The transverse-field Ising model on a 10-site fragment of the face-centred cubic lattice, at Γ = 1

With Pauli matrices on 10 sites, H = C − Γ Σ Xᵢ and C = Σ J ZᵢZⱼ over 12 bonds:
J = 1 on 1–2, 1–4, 1–5, 2–5, 3–4, 4–6, 5–7, 6–9, 6–10, 7–8, 7–10, 9–10
Bound the lowest energy E₀.

Bounds are rounded outwards (lower ones down, upper ones up), and the values g(b) are rounded down before they are summed. Errors come from the printed bounds.

C is least, −8, in 10 configurations, such as {1,3,6,7} down, which frustrates 2–5, 9–10. So −8 − 10×1 = −18 ≤ E₀ ≤ −10, the energy with every X = 1. Give each site half of its bonds' energy, of size at most ½Σ|J|. Xᵢ anticommutes with that, so E₀ ≥ −2×√(1² + 0.5²) − 2×√(1² + 1²) − 6×√(1² + 1.5²) ≥ −15.882. That ignores frustration. Sharing out only 0.7C, and bounding the rest by C's minimum, E₀ ≥ −0.3×8 − 2×√(1² + 0.35²) − 2×√(1² + 0.7²) − 6×√(1² + 1.05²) ≥ −15.661.

No off-diagonal element is positive, so E₀ ≥ min Hψ/ψ over configurations, for any ψ > 0 (Barta). Take ψ = r^(C/2) with r = 0.684. If flipping site i raises C by 2bᵢ, then Hψ/ψ = Σ g(bᵢ) with g(b) = −b/2 − 0.684ᵇ, which is at least −1.821 at b = 3, −1.468 at 2, −1.184 at 1, −1 at 0, −0.962 at −1, −1.138 at −2, −1.625 at −3. The worst configuration at each value of C:
C | configurations | down spins of the worst | Hψ/ψ
−8 | 10 | {1,3,6,7} | 4g(3) + 4g(1) + 2g(0) ≥ −14.02
−6 | 52 | {1,6,7} | 3g(3) + 4g(1) + 2g(0) + g(−1) ≥ −13.161
−4 | 138 | {2,4,7} | 2g(3) + g(2) + 4g(1) + 2g(−1) + g(−2) ≥ −12.908
−2 | 224 | {1,3,6} | 3g(3) + g(1) + 2g(0) + 3g(−1) + g(−3) ≥ −13.158
0 | 228 | {1,3,5,8} | g(2) + 6g(1) + g(−2) + 2g(−3) ≥ −12.96
2 | 168 | {2,4} | g(3) + g(2) + 2g(1) + 3g(−1) + g(−2) + 2g(−3) ≥ −12.931
4 | 116 | {1,3} | g(3) + 2g(1) + g(0) + 2g(−1) + g(−2) + 3g(−3) ≥ −13.126
6 | 64 | {4} | g(3) + g(1) + 3g(−1) + 2g(−2) + 3g(−3) ≥ −13.042
8 | 18 | {3,8} | 2g(1) + 2g(−1) + 2g(−2) + 4g(−3) ≥ −13.068
10 | 4 | {3} | g(1) + 2g(−1) + 2g(−2) + 5g(−3) ≥ −13.509
12 | 2 | {} | 2g(−1) + 2g(−2) + 6g(−3) ≥ −13.95
So Barta's bound is E₀ ≥ −14.02.

The eigenvector certifies −12.65303 ≤ E₀ ≤ −12.65302. It has mean X ≈ 0.74, and weight ≈ 0.31 on the 10 minima of C. Optimized Barta and Rayleigh bounds, with sizes counted after symmetry, and errors from that upper end relative to the 2.65302 that it gains below −10:
  log ψ ∝ C (1 parameter): −14.011 (51%) and −12.455 (7.5%)
  a weight per bond (4 parameters): −13.731 (41%) and −12.503 (5.7%)
  + ZᵢZⱼ at distance 2 (8 parameters): −12.981 (12%) and −12.628 (0.94%)
  + all ZᵢZⱼ (16 parameters): −12.874 (8.3%) and −12.6431 (0.37%)
  + any function of each bᵢ (18 parameters, 0.1 s): −12.795 (5.4%) and −12.6473 (0.22%)
Minimizing ⟨H⟩ subject only to ⟨O†O⟩ ≥ 0 needs no enumeration. It gives −13.017 (14%; 52 moments) with O spanned by 1 and single Paulis, −13.017 (14%; 93 moments) with bond ZZ too and −12.688 (1.3%; 476 moments, 0.3 s) with all bond strings.

The two simple lower bounds at other fields, each retuned, with wC shared out among the sites and the rest bounded by C's minimum:
Γ | w | anticommutation ≥ | r | Barta ≥ | E₀ ≤
0.25 | 0.2 | −9.93 | 0.443 | −9.03 | −8.66
3 | 1 | −32.54 | 0.8566 | −31.83 | −30.93
10 | 1 | −100.80 | 0.9521 | −100.61 | −100.29